Bottom of the lowest band, from local energies, in a rectangular lattice with plane group pm

A particle in the infinite continuum has H = −∇² + V, where

V = −C₁ + C₂ − 1.5 C₃
C₁ = cos y
C₂ = sin y
C₃ = cos x sin y

The coordinates are the phases bᵢ·r of the cell's reciprocal basis, so ∇² = ∂x² + 0.75∂y², with energies in units of ħ²b₁²/2m. Reciprocal vectors G = (h, j) have integer entries, and |G|² = h² + 0.75j². Bound the least energy E₀, which is measured from V's mean.

Bounds are rounded outwards (lower ones down, upper ones up). Percentages come from the printed numbers.

Term by term V ≥ −(1×1 + 1×1 + 1.5×1) = −3.5, and subdividing the cell proves V ≥ v = −2.7. To improve on E₀ ≥ −2.7, write H = (∇ + ∇S)†·(∇ + ∇S) + ε, with S real and periodic. Here ε = V + ∇²S − |∇S|² is the local energy of exp(−S). The first term is nonnegative and annihilates exp(−S), so min ε ≤ E₀ ≤ max ε (Barta).

Build S from C₁, C₂ and C₃. Each symmetrized wave C below has −∇²C = tC, so its coefficient in ∇Cᵢ·∇Cⱼ is that in CᵢCⱼ times (tᵢ + tⱼ − t)/2.

wave | t | size at most
C₁ | 0.75 | 1
C₂ | 0.75 | 1
C₃ | 1.75 | 1
C₄ = cos x | 1 | 1
C₅ = cos 2y | 3 | 1
C₆ = sin 2y | 3 | 1
C₇ = cos 2x | 4 | 1
C₈ = cos x cos 2y | 4 | 1
C₉ = cos x sin 2y | 4 | 1
C₁₀ = cos 2x cos 2y | 7 | 1

C₁² = 1/2 + (1/2) C₅, so |∇C₁|² = 3/8 − (3/8) C₅
C₁C₂ = (1/2) C₆, so ∇C₁·∇C₂ = −(3/8) C₆
C₁C₃ = (1/2) C₉, so ∇C₁·∇C₃ = −(3/8) C₉
C₂² = 1/2 − (1/2) C₅, so |∇C₂|² = 3/8 + (3/8) C₅
C₂C₃ = (1/2) C₄ − (1/2) C₈, so ∇C₂·∇C₃ = (3/8) C₄ + (3/8) C₈
C₃² = 1/4 − (1/4) C₅ + (1/4) C₇ − (1/4) C₁₀, so |∇C₃|² = 7/16 − (1/16) C₅ − (1/16) C₇ + (7/16) C₁₀

For S = s₁C₁ + s₂C₂ + s₃C₃, ε has mean −0.375 s₁² − 0.375 s₂² − 0.4375 s₃², and its terms include C₁ times −1 − 0.75 s₁, C₂ times 1 − 0.75 s₂ and C₃ times −1.5 − 1.75 s₃.

The coefficients −4/3, 4/3 and −6/7 would make ∇²S cancel V. Tuned for a term-by-term estimate, S = −0.076 C₁ − 0.85 C₃ gives
ε = −0.31825975 − 0.943 C₁ + C₂ − 0.0125 C₃ + 0.04732225 C₅ + 0.04515625 C₇ + 0.04845 C₉ − 0.31609375 C₁₀.
The waves add up to at most 2.413 in size, so E₀ ≥ −2.74, which is no better than v.

Tuned for the true minimum, S = −0.53 C₁ + 0.41 C₂ − 0.6 C₃ gives
ε = −0.325875 − 0.6025 C₁ + 0.6925 C₂ − 0.45 C₃ + 0.1845 C₄ + 0.0648 C₅ − 0.162975 C₆ + 0.0225 C₇ + 0.1845 C₈ + 0.2385 C₉ − 0.1575 C₁₀.
At (π, 0), ε ≈ −1.37, and subdivision proves −1.41 ≤ ε ≤ 1.3 everywhere.

Since min ε is concave in S, it can be maximized numerically, and then proved by subdivision. The listed waves join S in order of their terms' sizes in the last ε above. The shortfall is measured from the upper end of −1.10136 ≤ E₀ ≤ −1.10135, which Ritz's method and a Schur complement give in 480 fully symmetric functions (the ground state is positive, so it has that symmetry).

waves in S | rounded coefficients of C₁, C₂, C₃ | E₀ ≥ | relative shortfall | time
C₁, C₂ and C₃ | −0.52, 0.40, −0.60 | −1.41 | 28% | 34 ms
+ C₄, C₉ | −0.46, 0.70, −0.36 | −1.28 | 16% | 39 ms
+ C₆, C₈, C₁₀ | −0.63, 0.89, −0.47 | −1.201 | 9.0% | 68 ms
+ C₅, C₇ | −0.64, 0.79, −0.53 | −1.166 | 5.9% | 74 ms
+ 10 more from the previous row's ε | −0.70, 0.95, −0.56 | −1.119 | 1.6% | 0.2 s
+ 20 more from the previous row's ε | −0.76, 1.0, −0.61 | −1.1075 | 0.56% | 0.9 s

The dual of the first row minimizes the energy over densities subject only to the uncertainty relation ⟨−∇²⟩ ≥ (9/64) ⟨C₁⟩²/⟨3/8 − (3/8) C₅⟩ and those for other mixtures of C₁, C₂ and C₃. These means are uncertified:

mean of | relaxed density | ground state
C₁ | 0.41 | 0.38
C₂ | −0.69 | −0.67
C₃ | 0.50 | 0.43
−∇² | 0.45 | 0.61

Second-order perturbation theory gives −1²×(1/2)/0.75 − 1²×(1/2)/0.75 − 1.5²×(1/4)/1.75 ≈ −1.655, which is provably too low, by about 50% of |E₀|.